Two strictly correlated electrons in a row of two model atoms

On a continuous line, the density ρ is a sum of normalized peaks, with weights 1.1 for exp(−3|x|) and 0.9 for exp(−2|x − 2|). Pairs at distance d repel with w = 1/d − 1/√(d² + 16). V is the least mean repulsion of any plan, a joint distribution of the two positions with density ρ.

Bounds on the repulsion are rounded outwards (lower ones down, upper ones up). Gaps come from the printed numbers.

Let N(x) be the mean number to the left of x. For falling, convex w, Seidl's plan is optimal (Colombo, De Pascale and Di Marino): draw t uniformly from (0, 1), and put the electrons where N(x) = t and t + 1. It keeps the count in every interval as steady as whole numbers allow. Here the electrons' territories meet at x = 0.50.

To bound its energy, cut t into K equal slices. Since w is convex, a pair's mean repulsion in a slice is at least w at its mean distance (Jensen), and at most the chord of w there, drawn across all distances that the positions' ranges allow (w at the least, if they are unbounded). For K = 5, with the chords from unrounded positions:
t | ranges of the positions | mean positions | repulsion ≥ | ≤
0 to 0.2 | −∞ to −0.34, 0.50 to 1.30 | −0.681, 0.865 | 0.413 | 0.939
0.2 to 0.4 | −0.34 to −0.11, 1.30 to 1.80 | −0.215, 1.588 | 0.326 | 0.352
0.4 to 0.6 | −0.11 to 0.03, 1.80 to 2.06 | −0.039, 1.939 | 0.281 | 0.287
0.6 to 0.8 | 0.03 to 0.19, 2.06 to 2.41 | 0.10, 2.21 | 0.252 | 0.260
0.8 to 1 | 0.19 to 0.50, 2.41 to ∞ | 0.323, 2.906 | 0.177 | 0.300

Averaging over the slices, with the last upper bound standing for V in gap/V:
K | V ≥ | V ≤ | gap/V | time
1 | 0.275 | no bound | – | <0.01 s
2 | 0.285 | 1.036 | 256% | <0.01 s
5 | 0.2898 | 0.4276 | 47% | 0.01 s
20 | 0.2926 | 0.3065 | 4.7% | 0.04 s
100 | 0.29357 | 0.29482 | 0.43% | 0.2 s
500 | 0.293697 | 0.293831 | 0.046% | 0.8 s

The dual certificate is the Kantorovich potential u, whose slope at x is the leftward force from the other electron when one is at x. With u(−∞) = 0, uncertified and from unrounded positions:
x | ρ | N(x) | the other | u′ | u
−1 | 0.084 | 0.028 | 0.6 | 0.383 | 0.423
−0.5 | 0.37 | 0.126 | 1.0 | 0.449 | 0.650
0 | 1.7 | 0.558 | 2.0 | 0.225 | 0.807
0.5 | 0.41 | 1.000 | 5.6 | 0.019 | 0.885
1 | 0.20 | 1.134 | −0.5 | −0.438 | 0.667
1.5 | 0.35 | 1.259 | −0.3 | −0.303 | 0.484
2 | 0.90 | 1.549 | 0.0 | −0.226 | 0.354
2.5 | 0.33 | 1.834 | 0.2 | −0.170 | 0.255
3 | 0.12 | 1.939 | 0.4 | −0.121 | 0.183
3.5 | 0.045 | 1.978 | 0.4 | −0.084 | 0.132

Moving the peaks, with their shapes fixed (K = 200):
centres | V ≥ | V ≤
0, 1 | 0.62551 | 0.62616
0, 1.5 | 0.42142 | 0.42196
0, 3 | 0.16092 | 0.16133
0, 4 | 0.10277 | 0.10317